An electron in an orthorhombic nanocrystal with 8 facets

In nm, the crystal is cut out by y ≤ 3, z ≤ 2 and x + z ≤ 3, with their images under all sign changes. Bound the lowest eigenvalue λ of the continuum −∇² with hard walls, and the confinement energy 38.1λ/m meV for an effective mass of m = 0.04 electron masses.

Bounds are rounded outwards (lower ones down, upper ones up). Gaps, percentages and energies in meV come from the printed bounds.

facet | copies | corners | area | distance from (0, 0, 0) | copies×area/distance
y = 3 | 2 | (−1, 3, −2), (−3, 3, 0), (−1, 3, 2), (1, 3, 2), (3, 3, 0), (1, 3, −2) | 16 | 3 | 32/3
z = 2 | 2 | (−1, −3, 2), (1, −3, 2), (1, 3, 2), (−1, 3, 2) | 12 | 2 | 12
x + z = 3 | 4 | (3, −3, 0), (3, 3, 0), (1, 3, 2), (1, −3, 2) | 12√2 | 3√2/2 | 32

The volume is 32 + 16 + 48 = 96, and a ball of that volume has a lower level (Faber–Krahn), so λ ≥ 1.223. A trial state that is constant on scaled copies of the surface gives λ ≤ π²Σ(area/distance)/(3×volume) ≈ π²×54.667/(3×96.000), at most 1.874.

The section at height z or −z has the area S = 36 − 12z for 0 ≤ z ≤ 2. By Faber–Krahn in the plane it costs at least V = (2.4048255…)²π/S, so the lowest level of −f″ + Vf is a lower bound. With each slab's least V, integrate −f″ + Vf = 1.24f downwards from f(2) = 0:

down to z | largest S | V ≥ | −f′/f
1.9 | 13.20 | 1.37 | 10.0
1.8 | 14.40 | 1.26 | 5.00
1.7 | 15.60 | 1.16 | 3.33
1.6 | 16.80 | 1.08 | 2.49
1.5 | 18.00 | 1.00 | 1.97
1.4 | 19.20 | 0.946 | 1.62
1.3 | 20.40 | 0.890 | 1.36
1.2 | 21.60 | 0.841 | 1.17
1.1 | 22.80 | 0.796 | 1.00
1 | 24.00 | 0.757 | 0.868
0.9 | 25.20 | 0.720 | 0.751
0.8 | 26.40 | 0.688 | 0.647
0.7 | 27.60 | 0.658 | 0.553
0.6 | 28.80 | 0.630 | 0.466
0.5 | 30.00 | 0.605 | 0.384
0.4 | 31.20 | 0.582 | 0.307
0.3 | 32.40 | 0.560 | 0.231
0.2 | 33.60 | 0.540 | 0.157
0.1 | 34.80 | 0.522 | 0.084
0 | 36.00 | 0.504 | 0.010

With no node and f still growing at the middle, λ ≥ 1.24. Among states even under x → −x, y → −y and z → −z, Liu's Crouzeix–Raviart bound (9886 faces) puts the first two levels above 1.39 and 3.21. Given the second, Lehmann–Goerisch turns each Ritz upper bound into a lower one, here with polynomials on 54 tetrahedra:

degree | functions | lower | upper | gap/upper | time
2 | 73 | 1.458 | 1.492 | 2.3% | 20 ms
3 | 243 | 1.4726 | 1.4740 | 0.095% | 40 ms
4 | 574 | 1.47319 | 1.47337 | 0.012% | 0.1 s
6 | 1935 | 1.473275 | 1.473301 | 0.0018% | 0.5 s

With 1.473275 ≤ λ ≤ 1.473301, the energy is 1403.29 to 1403.32 meV, of which Faber–Krahn proves 83% and the slices 84%. The lowest level that is odd under x → −x lies in [3.02910, 3.02950], by the same method, so it is 1481.8 to 1482.4 meV higher. The lowest level that is odd under y → −y lies in [2.29564, 2.29584], by the same method, so it is 783.27 to 783.50 meV higher. The lowest level that is odd under z → −z lies in [3.5828, 3.5848], by the same method, so it is 2009.2 to 2011.3 meV higher.